Which solvable potential comes closest to a sum of two powers in five dimensions?

In the continuum in five dimensions, H = −∇² + V(r) (ħ = 1, mass ½), with V(r) = r² + 15r^(3/2). With n radial nodes, bound the levels (n = 0, ℓ = 1), (n = 1, ℓ = 0), (n = 0, ℓ = 2) and (n = 2, ℓ = 0) by pointwise comparison with solvable potentials. Errors, in brackets, are relative to the kinetic energy.

Bounds are rounded outwards (lower ones down, upper ones up); bounds on U − W may have an extra margin. Errors and the gap come from the printed numbers.

Let U be V plus the centrifugal term. If U − W ≥ c everywhere, min–max puts each level above c plus W's level, and U − W ≤ c puts it below. Each c is proved in interval arithmetic, for rounded parameters. Only some of the forms tried are listed. On each side the last is the best, leaving aside any that barely improves on a simpler one. Errors are measured from the middle of the node count's interval.

For n = 0, ℓ = 1, U = r² + 15r^(3/2) + 6/r², and a validated node count gives 27.8517 < E < 27.8518, with a kinetic energy near 12.1.
- The Coulomb form, W = s(s − 1)/r² − b/r, has the level −b²/(2n + 2s)². With s = 3 and b = 19.6: W = 6/r² − 19.6/r and U − W ≥ 35.38, tightest at r ≈ 0.91. Adding −(19.6/6)² ≈ −10.67 gives E ≥ 24.7 (26%).
- The Pöschl–Teller form, W = α²s(s − 1)/sinh²(αr) − α²b(b + 1) sech²(αr), has the level −α²(b − s − 2n)² if b > s + 2n. With α = 0.36, s = 2.93 and b = 28.5: W = 0.73287504/sinh²(0.36r) − 108.9612 sech²(0.36r) and U − W ≥ 112.5448, tightest at r ≈ 0.69 and 1.2. Adding −(0.36·25.57)² ≈ −84.7357 gives E ≥ 27.809 (0.35%).
- From below, the search found no gain from moving s away from 3 in the Coulomb form.
- The oscillator form, W = s(s − 1)/r² + b²r², has the level b(4n + 2s + 1). With s = 3 and b = 3.5: W = 6/r² + 12.25r² and U − W ≤ 3.751, tightest at r ≈ 1.0. Adding 3.5·7 ≈ 24.500 gives E ≤ 28.26 (3.4%).
- The trigonometric Rosen–Morse form, W = s(s − 1)α²/sin²(αr) − bα cot(αr), has the level −b²/(2n + 2s)² + α²(n + s)² inside a wall at π/α. With α = 1.2, s = 3.78 and b = 17.1: W = 15.132096/sin²(1.2r) − 20.52 cot(1.2r) and U − W ≤ 12.634, tightest at r ≈ 0.66 and 1.2. Adding 4.536² − (17.1/7.56)² ≈ 15.459 gives E ≤ 28.10 (2.1%).
- From above, the search found no gain from moving s away from 3 in the oscillator form.
The gap is 2.4%. This is how far the two best curves lie from U:
r | 0.47 | 0.69 | 0.95 | 1.3 | 1.6
probability inside r | 2% | 15% | 49% | 88% | 98%
Pöschl–Teller, below | 0.215 | 0.00002 | 0.016 | 0.010 | 0.263
trigonometric Rosen–Morse, above | 0.930 | 0.007 | 0.092 | 0.073 | 1.983

For n = 1, ℓ = 0, U = r² + 15r^(3/2) + 2/r², and a validated node count gives 34.139 < E < 34.140, with a kinetic energy near 14.8.
- Coulomb, with s = 2 and b = 19.5: W = 2/r² − 19.5/r and U − W ≥ 35.27, tightest at r ≈ 0.91. Adding −(19.5/6)² ≈ −10.56 gives E ≥ 24.7 (64%).
- Pöschl–Teller, with α = 0.37, s = 1.96 and b = 27.6: W = 0.25759104/sinh²(0.37r) − 108.063384 sech²(0.37r) and U − W ≥ 110.51, tightest at r ≈ 0.41 and 1.4. Adding −(0.37·23.64)² ≈ −76.507 gives E ≥ 34.00 (0.94%).
- Oscillator, with s = 2 and b = 3.39: W = 2/r² + 11.4921r² and U − W ≤ 4.623, tightest at r ≈ 1.1. Adding 3.39·9 ≈ 30.510 gives E ≤ 35.14 (6.8%).
- Trigonometric Rosen–Morse, with α = 1.2, s = 2.91 and b = 16.6: W = 8.003664/sin²(1.2r) − 19.92 cot(1.2r) and U − W ≤ 17.615, tightest at r ≈ 0.48 and 1.5. Adding 4.692² − (16.6/7.82)² ≈ 17.509 gives E ≤ 35.13 (6.7%).

For n = 0, ℓ = 2, U = r² + 15r^(3/2) + 12/r², and a validated node count gives 34.7461 < E < 34.7462, with a kinetic energy near 15.1.
- Coulomb, with s = 4 and b = 29.7: W = 12/r² − 29.7/r and U − W ≥ 45.5, tightest at r ≈ 1.1. Adding −(29.7/8)² ≈ −13.78 gives E ≥ 31.7 (20%).
- Pöschl–Teller, with α = 0.3, s = 3.91 and b = 39.6: W = 1.024029/sinh²(0.3r) − 144.6984 sech²(0.3r) and U − W ≥ 149.3523, tightest at r ≈ 0.81 and 1.5. Adding −(0.3·35.69)² ≈ −114.6398 gives E ≥ 34.712 (0.23%).
- Oscillator, with s = 4 and b = 3.39: W = 12/r² + 11.4921r² and U − W ≤ 4.623, tightest at r ≈ 1.1. Adding 3.39·9 ≈ 30.510 gives E ≤ 35.14 (2.6%).
- Trigonometric Rosen–Morse, with α = 1, s = 5.09 and b = 27.3: W = 20.8181/sin²(r) − 27.3 cot(r) and U − W ≤ 16.202, tightest at r ≈ 0.83 and 1.4. Adding 5.09² − (27.3/10.18)² ≈ 18.716 gives E ≤ 34.92 (1.2%).

For n = 2, ℓ = 0, U = r² + 15r^(3/2) + 2/r², and a validated node count gives 46.876 < E < 46.877, with a kinetic energy near 20.4.
- Pöschl–Teller, with α = 0.32, s = 1.95 and b = 36: W = 0.189696/sinh²(0.32r) − 136.3968 sech²(0.32r) and U − W ≥ 139.088, tightest at r ≈ 1.7. Adding −(0.32·30.05)² ≈ −92.467 gives E ≥ 46.62 (1.3%).
- Trigonometric Rosen–Morse, with α = 1.1, s = 2.95 and b = 19.1: W = 6.960525/sin²(1.1r) − 21.01 cot(1.1r) and U − W ≤ 22.76, tightest at r ≈ 0.42 and 1.7. Adding 5.445² − (19.1/9.9)² ≈ 25.93 gives E ≤ 48.7 (8.9%).
- Oscillator, with s = 2 and b = 3.23: W = 2/r² + 10.4329r² and U − W ≤ 6.37, tightest at r ≈ 1.4. Adding 3.23·13 ≈ 41.99 gives E ≤ 48.4 (7.5%).

By these comparisons, the step from (n = 0, ℓ = 1) up to (n = 1, ℓ = 0) is between 5.9 and 7.4, which proves their order.